Testing a trial state with one node for a cosh-type well on the line

A particle on the line has H = −d²/dx² + V with V = 2 cosh²x (ħ²/2m = 1). E₀ < E₁ < … are its levels among even states. Put y = sech²x ∈ (0, 1], so that y′ = −2y tanh x, tanh²x = 1 − y and V = 2/y. The state ψ = (y − 4/5)φ with φ = sech³x has as many nodes as the eigenfunction of E₁, and mean energy C. Prove or refute the claim E₁ ≤ C.

Bounds are rounded outwards (lower ones down, upper ones up), and C is rounded towards E₁. Gaps and percentages come from the rounded numbers as printed.

The variational principle covers the trial state only if it is orthogonal to the exact lowest state. Here ψ′/φ = (12/5 − 5y) tanh x. Averaging over the normalized φ², ⟨yⁿ⁺¹⟩/⟨yⁿ⟩ = 2(n + 3)/(2n + 7), so ⟨1/y⟩ = 5/4, ⟨y⟩ = 6/7, ⟨y²⟩ = 16/21 and ⟨y³⟩ = 160/231. Then
  norm = ⟨16/25 − 8y/5 + y²⟩ = 16/25 − 48/35 + 16/21 = 16/525
  kinetic = ⟨144/25 − 744y/25 + 49y² − 25y³⟩ = 144/25 − 4464/175 + 112/3 − 4000/231 = 1552/5775
  potential = ⟨32/(25y) − 16/5 + 2y⟩ = 8/5 − 16/5 + 12/7 = 4/35
so C = (1552/5775 + 4/35)/(16/525) = 553/44 > 12.56.

The Pöschl–Teller potential V₀ = −12y has levels eₙ = −(3 − 2n)² for n < 3/2, and a continuum from 0. Since
  y(V − V₀ − 39/4) = 2 − 39y/4 + 12y² = 12(y − 13/32)² + 5/256 ≥ 0
min–max gives E₁ ≥ −1 + 39/4 = 35/4.

A second Ritz value is always an upper bound. Take φ = (sech x)^(5/2) and the orthogonal χ = (y − 5/6)φ. Matrix elements are taken as (g, Hh) = ∫(g′h′ + Vgh). Averaging over the normalized φ², ⟨yⁿ⁺¹⟩/⟨yⁿ⟩ = (2n + 5)/(2(n + 3)), so ⟨1/y⟩ = 4/3, ⟨y⟩ = 5/6, ⟨y²⟩ = 35/48 and ⟨y³⟩ = 21/32. Then
  (φ, Hφ) = ⟨2/y + 25/4 − 25y/4⟩ = 8/3 + 25/4 − 125/24 = 89/24
  (φ, Hχ) = ⟨−5/(3y) − 77/24 + 395y/24 − 45y²/4⟩ = −20/9 − 77/24 + 1975/144 − 525/64 = 47/576
  (χ, Hχ) = ⟨25/(18y) + 145/144 − 3037y/144 + 39y² − 81y³/4⟩ = 50/27 + 145/144 − 15185/864 + 455/16 − 1701/128 = 1493/3456
  ‖χ‖² = ⟨25/36 − 5y/3 + y²⟩ = 25/36 − 25/18 + 35/48 = 5/144
The Ritz values solve (E − 89/24)(E − 1493/120) = 2209/11520, so E₀ ≤ 323/40 − √((131/30)² + 2209/11520) < 3.69 and E₁ ≤ 323/40 + √((131/30)² + 2209/11520) < 12.47. That is less than C, so the claim is true here.

So 8.75 ≤ E₁ ≤ 12.47, a gap of 47% of the spacing E₁ − E₀ (7.92). Numerically (uncertified) E₁ ≈ 11.551. On the same scale the lower bound misses it by 35%, and the upper by 12%.